Coupled CH₃ tops in 3,4-dimethylfuran-2,5-dione

In 3,4-dimethylfuran-2,5-dione (SMILES CC1=C(C)C(=O)OC1=O), top 1 is a CH₃ on C and top 2 a CH₃ on C. Let φᵢ be top i's angle from the potential's minimum, right-handed about the bond that points out to it. With pᵢ = −i∂/∂φᵢ, yᵢ = 1 − cos 3φᵢ and sᵢ = sin 3φᵢ, the model on the torus is, in cm⁻¹,

H = 5.34p₁² + 5.34p₂² + 0.01p₁p₂ + 96y₁ + 96y₂ − 8y₁y₂ + 14s₁s₂.

The potential was fitted to MP2/def2-TZVP energies of relaxed structures (rms error 2 cm⁻¹), and the kinetic terms come from the moments of inertia; the rounded numbers define H. Each pᵢ is conserved modulo 3. Let E(σ₁,σ₂) be the lowest level with pᵢ ≡ σᵢ, and bound E(0,0), E(1,0), E(1,1) and E(1,−1) well enough to order them. All claims are about this model, not about experiment.

Bounds, including derived ones and the separated tops' levels, are rounded outwards (lower ones down, upper ones up), unless marked ≈. The percentage comes from the printed numbers.

First separate the tops, using 0.01p₁p₂ ≥ −0.005(p₁² + p₂²), −8y₁y₂ ≥ −4(y₁² + y₂²) and 14s₁s₂ ≥ −7(s₁² + s₂²), with y² = 2y − s². Then H ≥ h₁ + h₂, with h₁ = 5.335p₁² + 88y₁ − 3s₁² and h₂ the same for top 2. Plane waves with a bounded tail give their two lowest levels from below: h₁ has 41.492 and 121.12 for σ = 0, and 41.75 and 116.293 for σ = ±1. The sum of the two tops' lowest levels bounds a sector's lowest level. The smaller sum with one top excited, β, bounds its next level.

sector | separable bound | β
(0,0) | 82.984 | 162.612
(1,0) | 83.242 | 157.785
(1,1) | 83.5 | 158.043
(1,−1) | 83.5 | 158.043

Against the upper bound E(0,0) ≤ 88.6550823 found below, this is 5.67 too low (6.4% of E(0,0), in 300 ms), whereas the product state closest to the last Ritz vector below gives E(0,0) ≤ 88.79, 0.13 higher. Switching on one coupling at a time (uncertified), 0.01p₁p₂ moves the level by −8.3×10⁻⁶ and leaves a slack of 0.038; −8y₁y₂ moves the level by −0.53 and leaves a slack of 0.89; 14s₁s₂ moves the level by −0.13 and leaves a slack of 4.7.

In waves with pᵢ = σᵢ + 3kᵢ, the diagonal is the kinetic energy plus 184, and the elements for a step in (p₁, p₂) are −44 for ±(3, 0), −44 for ±(0, 3), −5.5 for ±(3, 3) and 1.5 for ±(3, −3). Keep |kᵢ| ≤ M. The Ritz vector's mean and variance, evaluated exactly, go into Temple's inequality with β. In the table it first beats the separable bound at M = 2, where it is 88.7805 − 59.311/(162.612 − 88.7805) ≈ 87.977 for E(0,0). Differences between sectors are taken before the levels' bounds are rounded.

M | E(0,0) | E(1,0) − E(0,0) | E(1,1) − E(1,−1) | time
1 | [73, 96] | [−25, 24] | [−29, 29] | 8 ms
2 | [87.97, 88.79] | [−1.0, 1.1] | [−1.7, 1.7] | 20 ms
3 | [88.6478, 88.6558] | [0.191, 0.216] | [−0.024, 0.024] | 30 ms
4 | [88.655057, 88.655084] | [0.20694, 0.20704] | [−0.00015, 0.00008] | 40 ms
5 | [88.6550822, 88.6550823] | [0.20700, 0.20701] | [−3.478×10⁻⁵, −3.438×10⁻⁵] | 60 ms
6 | [88.6550822, 88.6550823] | [0.20700, 0.20701] | [−3.4579×10⁻⁵, −3.4578×10⁻⁵] | 100 ms

The sign of E(1,0) − E(0,0) is fixed at M = 3 and the sign of E(1,1) − E(1,−1) is fixed at M = 5. The last row's bounds also put E(1,1) − E(1,0) in [0.20654, 0.20655], so the order in 3,4-dimethylfuran-2,5-dione is E(0,0) < E(1,0) < E(1,1) < E(1,−1). The splitting E(1,0) − E(0,0) is 6.2057 to 6.2061 GHz. For independent tops the splittings would add; here the mean of E(1,±1) departs from that by an amount in [−0.000441, −0.000440]. Alone, and uncertified, 0.01p₁p₂ would make E(1,1) − E(1,−1) equal to 9.7×10⁻⁶, and 14s₁s₂ to −2.8×10⁻⁷.

Gaps and ratios use the printed bounds unless stated. Intermediate decimals and uncertified values are each rounded from full precision. The conclusions use the row M = 6.